Lower bounds from smaller clusters, for α K⁻ K⁻ K⁻

Four point charges move in continuous three-dimensional space, with H = Σ pᵢ²/2mᵢ + Σᵢ<ⱼ qᵢqⱼ/rᵢⱼ and ħ = 1. Particles 1 to 4 are α, K⁻, K⁻, K⁻, with charges +2, −1, −1, −1 and masses 35.28, 4.672, 4.672, 4.672 in muon masses, so that energies are in muonic hartree. Only Coulomb forces act, and nothing decays. E is the bottom of the spectrum, at zero total momentum. No exclusion principle is imposed, as if identical particles were bosons or all had different internal states. Labels such as 12 name groups of particles. Bound E by splitting H.

Bounds are rounded outwards (lower ones down, upper ones up). Gaps, and percentages of them, come from the printed numbers.

If H is split into pieces, E is at least the sum of their ground energies. An attraction −g/r with kinetic energy νk²/2, where the momentum k is conjugate to the separation, has the ground energy −g²/(2ν). An isolated pair has ν = 1/mᵢ + 1/mⱼ:
attracting pairs | g | ν | energy alone
12, 13, 14 | 2 | 1/35.28 + 1/4.672 | −8.251

Drop the repulsions (23, 24, 34) and divide each particle's kinetic energy equally among its attractions. Rounded down, the pairs get ν₁₂ = ν₁₃ = ν₁₄ = 0.2234, so E ≥ −½[3 × 4/0.2234] ≥ −26.858. Tuning the shares was found to gain under 1%.

At zero total momentum p₁ can be eliminated, and any combination Σcₙpₙ with cⱼ − cᵢ = 1 (and c₁ = 0) is conjugate to the separation of i and j. A semidefinite program picks
k₁₂ = p₂ + 0.057p₃ + 0.057p₄, ν₁₂ = 0.24
k₁₃ = 0.057p₂ + p₃ + 0.057p₄, ν₁₃ = 0.24
k₁₄ = 0.057p₂ + 0.057p₃ + p₄, ν₁₄ = 0.24
To three decimals, Σνk² is 0.242p₂² + 0.242p₃² + 0.242p₄² + 0.056p₂·p₃ + 0.056p₂·p₄ + 0.056p₃·p₄, and twice the kinetic energy is 0.242p₂² + 0.242p₃² + 0.242p₄² + 0.057p₂·p₃ + 0.057p₂·p₄ + 0.057p₃·p₄. Unrounded, the latter minus the former is positive semidefinite. So E ≥ −½[3 × 4/0.24] = −25.000.

A triple can also keep part of a repulsion. Each takes a positive part of the kinetic form, which fixes its three ν (rounded here, with their shares of the isolated values; the rest of each is spent in triples that lack that pair). Its energy is at least inf (hφ)/φ for its Hamiltonian h and any φ > 0 (Barta). Here log φ is a polynomial of 255 terms in compactified distances, and Bernstein expansions verify the infimum. With optimized shares:
123 (and likewise 124, 134): potential −1/r₁₂ − 1/r₁₃ + 1/r₂₃, with ν₁₂ = 0.1212 (50%), ν₁₃ = 0.1212 (50%), ν₂₃ = 0.1763 (41%). Its pair 12 alone would have −4.125, and the triple is above −4.3456.
So E ≥ −3 × 4.3456 ≥ −13.037.

From above, 200 correlated Gaussians give E ≤ −12.486, in ball arithmetic. Relative to that energy:
pieces | E ≥ | gap | seconds
pairs, equal shares | −26.858 | 115% | –
pairs, mixed momenta | −25.000 | 100% | 0.03
triples | −13.037 | 4.4% | 22
Thus −13.037 ≤ E ≤ −12.486, from the row for triples. Triples close 96% of the gap that pairs leave.

The rest is uncertified. The triples' own trial energies add up to −12.937, so up to about 18% of their gap comes from bounding them, and the rest from the splitting. With the repulsions dropped, the best triples would give about −24.9. In the Gaussian state the repulsion is 8.76 (23, 24, 34), or 70% of the pairs' gap of 12.514.

The relaxations' optimal ⟨1/r⟩, beside the Gaussian state's:
pairs | coupling | pairs' optimum | triples' optimum | Gaussians
12, 13, 14 | −2 | 8.33 | 5.6 | 5.62
23, 24, 34 | +1 | dropped | 2.5 | 2.92